Heat-bath dynamics of the paths of a 3-state Markov chain

A doubly infinite sequence of the letters a, b, c is a stationary Markov chain, whose transition matrix is [[4,1,1], [2,2,2], [2,2,2]]/6. At rate 1 each site is redrawn given all the others. Bound the generator's gap Δ in equilibrium.

All bounds are rounded outwards (lower ones down, upper ones up). The percentage after “at least” comes from the printed bounds, and is rounded down.

Minus the generator is H = Σhᵢ, with projectors hᵢ = 1 − (conditional average over site i). In each context, with a dot for that site, the odds of a:b:c are
8:1:1 in a·a
2:1:1 in a·b a·c b·a c·a
1:2:2 in b·b b·c c·b c·c

Path coupling gives Δ ≥ κ if a one-site difference between two copies always heals faster, by κ, than it spreads. The difference heals at rate 1, and spreads at the total variation by which it shifts a neighbour's law. When the site beyond is a, b, c, that is:
difference | either side | worst total
a/b | 3/10, 3/10, 3/10 | 3/5
a/c | 3/10, 3/10, 3/10 | 3/5
b/c | 0, 0, 0 | 0
So κ = 1 − 3/5 = 2/5.

On 2 free sites (in parentheses) between fixed ones, the nonzero blocks of H are
a(aa,ab,ac,ba,bb,bc,ca,cb,cc)a (and 8 more with this spectrum): [[8,−2,−2,−2,0,0,−2,0,0], [−16,28,−2,0,−5,0,0,−5,0], [−16,−2,28,0,0,−5,0,0,−5], [−16,0,0,28,−5,−5,−2,0,0], [0,−10,0,−10,30,−5,0,−5,0], [0,0,−10,−10,−5,30,0,0,−5], [−16,0,0,−2,0,0,28,−5,−5], [0,−10,0,0,−5,0,−10,30,−5], [0,0,−10,0,0,−5,−10,−5,30]]/20, eigenvalues 0, 7/10, 1 (×2), 13/10, 2 (×4)

A short certificate, checked exactly, is M = {h₁,h₂} + (3/10)h₁ + (3/10)h₂ ≥ 0, with h² = h. The anticommutators have total weight 1 at distance 1, as in H², and farther terms commute and have products ≥ 0. So the translates of M add up to at most H² − (2/5)H, and Δ ≥ 2/5.

The transfer matrix on a, b, c is [[4,1,1], [2,2,2], [2,2,2]]/6. From x(3x − 1)(x − 1) = 0 its top eigenvalue is 1, with left vector (2, 1, 1) and right (1, 1, 1). So P(aa) = 1/3, P(ab) = 1/12, P(ac) = 1/12, P(ba) = 1/12, P(bb) = 1/12, P(bc) = 1/12, P(ca) = 1/12, P(cb) = 1/12, P(cc) = 1/12.

Upper bounds. A test function Σₓe^(ikx)uₓ gives Δ ≤ f/S, its Dirichlet form over its variance, per site. Below, [w] is 1 where the string w occurs and 0 elsewhere. For u = [a] at k = 0, f sums probability × rate × |change|² over one direction of each move that contributes: a(b→a)a 1/36 × 4/5 × 1; a(b→a)b 1/36 × 1/2 × 1; a(b→a)c 1/36 × 1/2 × 1; a(c→a)a 1/36 × 4/5 × 1; a(c→a)b 1/36 × 1/2 × 1; a(c→a)c 1/36 × 1/2 × 1; b(b→a)a 1/36 × 1/2 × 1; b(b→a)b 1/36 × 1/5 × 1; b(b→a)c 1/36 × 1/5 × 1; b(c→a)a 1/36 × 1/2 × 1; b(c→a)b 1/36 × 1/5 × 1; b(c→a)c 1/36 × 1/5 × 1; c(b→a)a 1/36 × 1/2 × 1; c(b→a)b 1/36 × 1/5 × 1; c(b→a)c 1/36 × 1/5 × 1; c(c→a)a 1/36 × 1/2 × 1; c(c→a)b 1/36 × 1/5 × 1; c(c→a)c 1/36 × 1/5 × 1. S is the Fourier sum of the covariances at all distances. The best few distinct bounds from each length of string, with k the best multiple of π/2 or π/3 for each u:
u | mean | covariance at distance 0, 1, … | k | S | f | Δ ≤
[a] | 1/2 | 1/4, 1/12, 1/36 | 0 | 1/2 | 1/5 | 2/5
[b] | 1/4 | 3/16, 1/48, 1/144 | 0 | 1/4 | 7/40 | 7/10
[a] − [b] | 1/4 | 11/16, 3/16, 1/16 | 0 | 5/4 | 23/40 | 23/50
[b] − [c] | 0 | 1/2, 0, 0 | 0 | 1/2 | 1/2 | 1
[aa] | 1/3 | 2/9, 1/9, 1/27 | 0 | 5/9 | 13/45 | 13/25
[bb] | 1/12 | 11/144, 1/48, 1/432 | 0 | 1/8 | 17/120 | 17/15
[aaa] | 2/9 | 14/81, 8/81, 4/81 | 0 | 14/27 | 136/405 | 68/105
[aab] | 1/18 | 17/324, −1/324, −1/324 | π/3 | 31/567 | 133/1620 | 931/620
Optimizing u on 2, 3, 4, 5 sites (6, 18, 54, 162 parameters, 0.1 s) gives Δ ≤ 2/5, 2/5, 2/5, 2/5 at k = 0.

Lower bounds. Let εₘ be the least nonzero level of m consecutive terms with the worst fixed boundary. Terms more than 1 apart commute, so their products are ≥ 0, and ‖h‖ ≤ 1. Squaring the block and adding its translates, as Knabe did, then gives Δ ≥ (mεₘ − 1)/(m − 1). More flexibly, a semidefinite program makes Σᵢⱼhᵢhⱼ/(m − |i − j|) − γΣhᵢ/m + Y⊗1 − 1⊗Y ≥ 0 on the block, where Y acts on the excited states of m − 1 terms, within each class of strings that they connect. Over all translates Y cancels and only distant products are missing, so H² ≥ γH and Δ ≥ γ.
m | largest matrix | εₘ ≥ | that boundary | Knabe | unknowns in Y | γ | seconds
2 | 9 | 7/10 | a…a | 2/5 | 27 | 0.400000 | 0.03
3 | 27 | 0.5757 | a…a | 0.363 | – | not run | <0.01
4 | 81 | 0.5145 | a…a | 0.352 | – | not run | 0.01
5 | 243 | 0.4803 | a…a | 0.350 | – | not run | 0.2

At m = 2, setting Y = 0 costs under 0.1% of γ.

So Δ = 2/5 exactly. The level ε₅ exceeds Δ by at least 20%.